Moment hierarchy for the spin-1 Heisenberg model on an eight-coordinated tetragonal net, J = (1, 0.5)

Spins 1 sit on an infinite eight-coordinated tetragonal net. Its 3D cell has two sites (A1, A2), and A2(−1,0,−1) is A2 shifted by (−1,0,−1) cells. Each cell's eight bonds form two symmetry classes:
class 1, J₁ = 1: A1–A2, A1–A2(−1,0,−1), A1–A2(0,1,−1), A1–A2(−1,1,1) (making separate nets)
class 2, J₂ = 0.5: A1–A1(1,0,0), A1–A1(1,0,−1), A2–A2(0,1,0), A2–A2(0,1,1) (making sheets)
H = Σ J Sᵢ·Sⱼ counts each bond once, with ħ = 1. Bound the ground-state energy per site, e.

Bounds and proved ranges are rounded outwards (lower ends down, upper ends up), and a tiny safety margin can shift even round values. Gaps and percentages come from the printed numbers.

Let c₁, c₂ be the means of ⟨S·S⟩ over each class. Then e = 2c₁ + c₂. Squares give a first bound. Their four-spin terms cancel by S×S = iS, and an unbonded pair is given its extreme S·S.
Let S be A1's spin, and L₁ the sum over A2, A2(−1,0,−1), A2(0,1,−1), A2(−1,1,1) and L₂ the sum over A1(1,0,0), A1(−1,0,0), A1(1,0,−1), A1(−1,0,1). For U = −6.76 S − L₁ − 0.48 L₂ + iS×(L₁ + 0.48 L₂) and V = 6.76 + S·(L₁ + 0.48 L₂),
  0 ≤ U†·U + V² = 137.0928 + 37.56 S·L₁ + 18.7776 S·L₂ + 3L₁² + 2.88 L₁·L₂ + 0.6912 L₂².
On average S·L₁ = 4c₁, S·L₂ = 4c₂, L₁² ≤ 20, L₁·L₂ ≤ 16 and L₂² ≤ 20, so 150.24 c₁ + 75.1104 c₂ ≥ −256.9968.
Multiplying by 0.01331 gives e ≥ −3.42063 + R, with the remainder R = 0.00031 c₁ + 0.00029 c₂ (rounded away from zero). Since c₁ ≥ −2 and c₂ ≥ −2, R ≥ −0.0012. So e ≥ −3.4219.

Any state bounds e from above. These repeat a unit along the given cell vectors, perhaps with commuting or disjoint gates on top, so that interval arithmetic can evaluate them on the infinite lattice.
optimized unit | repeated by | e ≤
six unentangled spins | (1,1,0) (1,0,−2) (1,−1,−1) | −2.5 + 10⁻⁶
six spins with 24 commuting gates exp(−iθSᶻSᶻ), one a bond, in local axes | (1,1,0) (1,0,−2) (1,−1,−1) | −2.7383
one 8-site and one 4-site cluster | (1,0,1) (1,0,−2) (0,2,1) | −2.5875
one 8-site and one 4-site cluster joined by four 3-site gates | (1,0,1) (1,0,−2) (0,2,1) | −2.6471

The matrix ⟨P†Q⟩ over any list of operators is positive semidefinite in every state. A ground state averaged over symmetries keeps its energy, so entries can be equated under translations and 8 point operations, and many vanish or coincide by spin symmetries and time reversal. Optimizing over the remaining entries, or moments, is a semidefinite program, whose dual certificate is verified in interval arithmetic. The list is centred on A1, with 1 included, and reach is the sum of an operator's sites' distances from the centre, in bonds. For example, with A1, A2, A1(1,0,0) as sites 0 to 2, the matrix's real part, summed over components, includes
P \ Q | S₀ | S₁ | S₂ | iS₀×S₁ | iS₀×S₂
S₀ | 2 | c₁ | c₂ | −c₁ | −c₂
S₁ | c₁ | 2 | ⟨S₁·S₂⟩ | c₁ | 0
S₂ | c₂ | ⟨S₁·S₂⟩ | 2 | 0 | c₂
iS₀×S₁ | −c₁ | c₁ | 0 | 4 − c₁ − ⟨(S₀·S₁)²⟩ | 2⟨S₁·S₂⟩ − Re⟨(S₀·S₁)(S₀·S₂)⟩
iS₀×S₂ | −c₂ | 0 | c₂ | 2⟨S₁·S₂⟩ − Re⟨(S₀·S₁)(S₀·S₂)⟩ | 4 − c₂ − ⟨(S₀·S₂)²⟩

rung | operators added (how many) | moments | e ≥ | relative gap to −2.7383 | uncertified c₁, c₂ | seconds
1 | Sᵢ to reach 1 (9) | 12 | −6.0001 | 119% | −2.00, −2.00 | <0.1
2 | Sᵢ to reach 2 (53) | 74 | −5.1494 | 88% | −1.93, −1.28 | <0.1
3 | Sᵢ·Sⱼ on bonds to reach 1 (8) | 86 | −5.1494 | 88% | −1.93, −1.28 | <0.1
4 | Sᵢ×Sⱼ on bonds to reach 1 (8) | 86 | −3.0697 | 12% | −1.17, −0.73 | <0.1
5 | rank-2 SᵢSⱼ on bonds to reach 1 (8) | 86 | −3.0697 | 12% | −1.17, −0.73 | <0.1
6 | products of spins two steps apart to reach 2 (216) | 1351 | −2.9569 | 8.0% | −1.13, −0.69 | 2
7 | Sᵢ to reach 3 (179); Sᵢ×Sⱼ on bonds to reach 4 (88) | 3871 | −2.8897 | 5.5% | −1.11, −0.67 | 29
Rank 2 is the symmetric traceless part of the tensor product, and pairs two steps apart get all three products. Three-spin products live on connected triples, as Sᵢ(Sⱼ·Sₖ) and Sᵢ·(Sⱼ×Sₖ). The levels of a three-arm star require c₁ + 2c₂ ≥ −4, but rungs 1, 2 and 3 have −6.00, −4.49 and −4.49. Rung 4 has −2.63.

Starting from rung 6's −2.9569, each group of operators is either dropped or extended by one shell, and the extensions' gains were used to choose rung 7:
operators | e ≥ if dropped | next reach (how many) | moments | e ≥ if extended
Sᵢ | −3.9971 | 3 (179) | 1490 | −2.9001
Sᵢ·Sⱼ on bonds | −3.0285 | 3 (64) | 2256 | −2.9569
Sᵢ×Sⱼ on bonds | −3.0286 | 3 (64) | 3106 | −2.9138
rank-2 SᵢSⱼ on bonds | −2.9569 | not run | – | –
products of spins two steps apart | −3.0697 | not run | – | –
three-spin products | absent | 2 (112) | 1601 | −2.9508
Dropping Sᵢ costs most, 1.0402 or 476% of that rung's gap. Of the extensions that were run, that of Sᵢ gains most, 0.0568 or 26% of that rung's gap. Adding Sᵢ×Sⱼ on bonds gained 2.0797 at first, but only 0.0717 of that is lost by dropping them now.

Rung 7 raises the −3.4219 worked out above to −2.8897, with a separate certificate that isn't printed. So −2.8897 ≤ e ≤ −2.7383, which is 0.2383 to 0.3897 below the unentangled state's −2.5. Minimizing and maximizing a mean under rung 6 and e ≤ −2.7383 bounds it too.
symmetry-averaged mean | rung 7, uncertified | best trial state | proved range
c₁ | −1.110 | −1.116 | −1.203 to −0.889
c₂ | −0.669 | −0.505 | −0.961 to −0.334
S·S on A1–A2(−1,0,0) (2 steps) | 0.404 | not run | 0.102 to 0.573
S·S on A1–A1(0,0,1) (2 steps) | −0.163 | not run | −0.778 to 0.479
S·S on A1–A1(0,1,0) (3 steps) | −0.588 | not run | −1.037 to 0.043
S·S on A1–A1(1,−1,0) (3 steps) | −0.172 | not run | −0.933 to 0.552

At other values of J₂, rung 6 and a state with commuting gates, its repeating unit and angles chosen afresh for each row, give these bounds, beside the rung's uncertified means:
J₂ | e ≥ | e ≤ | relative gap | c₁ | c₂ | S·S on A1–A2(−1,0,0)
−0.1 | −2.5416 | −2.4412 | 4.1% | −1.19 | 0.79 | −0.80
0.1 | −2.4832 | −2.3537 | 5.5% | −1.19 | −0.47 | 0.41
0.3 | −2.6983 | −2.5407 | 6.2% | −1.17 | −0.60 | 0.42
0.7 | −3.2487 | −2.9777 | 9.1% | −1.09 | −0.77 | 0.39
0.9 | −3.5679 | −3.3204 | 7.5% | −1.04 | −0.83 | 0.37
1.3 | −4.2766 | −4.0241 | 6.3% | −0.92 | −0.94 | 0.32